Critical couplings of the short-range Ewald potential, from Birman–Schwinger traces

In the continuum in three dimensions, H = −∇² − g v(r) (ħ = 1, mass ½), with v(r) = erfc(r)/r. Bound states with ℓ = 3 appear at couplings g₁ < g₂ < …. Bound the first two from the sums Tₙ = Σⱼ gⱼ⁻ⁿ, then repeat for ℓ = 4 and for ℓ = 5.

Bounds are rounded outwards (lower ones down, upper ones up). Percentages come from the printed numbers.

At zero energy the radial function is r³f, with f″ + 8f′/r = −g v f and f(0) = 1. It decays when the Jost function D(g) = f(∞) vanishes. Expanding f = Σ(−g)ⁿfₙ gives f₀ = 1 and fₙ₊₁(r) = ∫₀^r s v(s) [1 − (s/r)⁷] fₙ(s) ds/7, and these nested integrals were enclosed with piecewise Taylor polynomials in 0.9 s. With D = Σ(−g)ⁿdₙ:

d₁ = ∫ r v dr/7 ≈ 0.08059851
d₂ ≈ 0.002987010, d₃ ≈ 0.00006820837, d₄ ≈ 1.084641×10⁻⁶, d₅ ≈ 1.286615×10⁻⁸, d₆ ≈ 1.190517×10⁻¹⁰

Decimals are shown rounded, and later steps use unrounded values. D is the determinant Π(1 − g/gⱼ) of a positive kernel, so T₁ = d₁, T₂ = d₁T₁ − 2d₂, and so on by Newton's identities:

T₂ ≈ 0.00649612013 − 0.00597401948 ≈ 0.0005221007
T₃ ≈ 0.000042080536 − 0.000240748540 + 0.000204625109 ≈ 5.957105×10⁻⁶
T₄ ≈ 4.80133786×10⁻⁷ − 1.559519728×10⁻⁶ + 5.497493105×10⁻⁶ − 4.338564191×10⁻⁶ ≈ 7.954297×10⁻⁸
T₅ ≈ 1.139048×10⁻⁹, T₆ ≈ 1.692510×10⁻¹¹

Positivity means Tₙ^(−1/n) < g₁ < Tₙ₋₁/Tₙ. By Bonferroni's inequalities, the first zero of D cut off at order n is a lower bound for odd n and an upper one for even n. A validated node count gives 63.52 < g₁ < 63.53, and brackets give each printed bound's relative error, from the middle of that interval.

n | Tₙ^(−1/n) | Tₙ₋₁/Tₙ | zero at order n
1 | 12.4 (80%) | none | 12.4 (80%)
2 | 43.7 (31%) | 154.4 (143%) | none
3 | 55.1 (13%) | 87.7 (38%) | 20.8 (67%)
4 | 59.5 (6.3%) | 74.9 (18%) | none
5 | 61.4 (3.3%) | 69.9 (10%) | 29.7 (53%)
6 | 62.4 (1.8%) | 67.3 (5.9%) | none

Four traces also define a 2×2 Ritz problem, (T₁ − gT₂)(T₃ − gT₄) = (T₂ − gT₃)², or g² − 546.2846g + 34348.40 = 0. Its roots G₁ ≈ 72.4976 and G₂ ≈ 473.79 give g₁ ≤ 72.5, 1.3 times closer than T₃/T₄, and g₂ ≤ 474. Taking G₂⁻⁴ ≈ 1.98×10⁻¹¹ out of T₄ raises that trace's bound from 59.5455 to g₁ ≥ 59.5492, which removes 0.093% of its error. Taking G₁⁻⁴ ≈ 3.6200×10⁻⁸ out of T₄ gives g₂ ≥ 69.3, which is 26% below the node count's g₂ ≈ 94.002.

For ℓ = 4, the kernel is [1 − (s/r)⁹]/9:
d₁ = ∫ r v dr/9 ≈ 0.06268773
d₂ ≈ 0.001841369, d₃ ≈ 0.00003389081, d₄ ≈ 4.409228×10⁻⁷
T₂ ≈ 0.003929752 − 0.003682739 ≈ 0.0002470130
T₃ ≈ 0.000015484682 − 0.000115431268 + 0.000101672431 ≈ 1.725845×10⁻⁶
T₄ ≈ 1.08189304×10⁻⁷ − 4.54842101×10⁻⁷ + 2.124538011×10⁻⁶ − 1.763691086×10⁻⁶ ≈ 1.419413×10⁻⁸
Then g² − 878.5024g + 89413.45 = 0, so 91.6 ≤ g₁ ≤ 118 and, from T₄, 102 ≤ g₂ ≤ 762.

For ℓ = 5, the kernel is [1 − (s/r)¹¹]/11:
d₁ = ∫ r v dr/11 ≈ 0.05128996
d₂ ≈ 0.001247489, d₃ ≈ 0.00001922108, d₄ ≈ 2.114488×10⁻⁷
T₂ ≈ 0.0026306602 − 0.0024949781 ≈ 0.0001356821
T₃ ≈ 6.9591305×10⁻⁶ − 0.0000639836662 + 0.0000576632463 ≈ 6.387106×10⁻⁷
T₄ ≈ 3.2759443×10⁻⁸ − 1.69261953×10⁻⁷ + 9.85848573×10⁻⁷ − 8.45795285×10⁻⁷ ≈ 3.550778×10⁻⁹
Then g² − 1293.012g + 194373.9 = 0, so 129 ≤ g₁ ≤ 174 and, from T₄, 142 ≤ g₂ ≤ 1120.

In these two cases node counts give g₁ ≈ 100.34 and 145.48, and g₂ ≈ 137.89 and 190.09, so g₂/g₁ goes from 1.48 to 1.37 and 1.31. Bargmann's 1/T₁ now falls short of g₁ by 84% and 87%, and T₂^(−1/2) by 37% and 41%. These intervals don't order the second ℓ = 3 level and the first ℓ = 5 level, which the node count puts at g ≈ 94.002 and 145.48.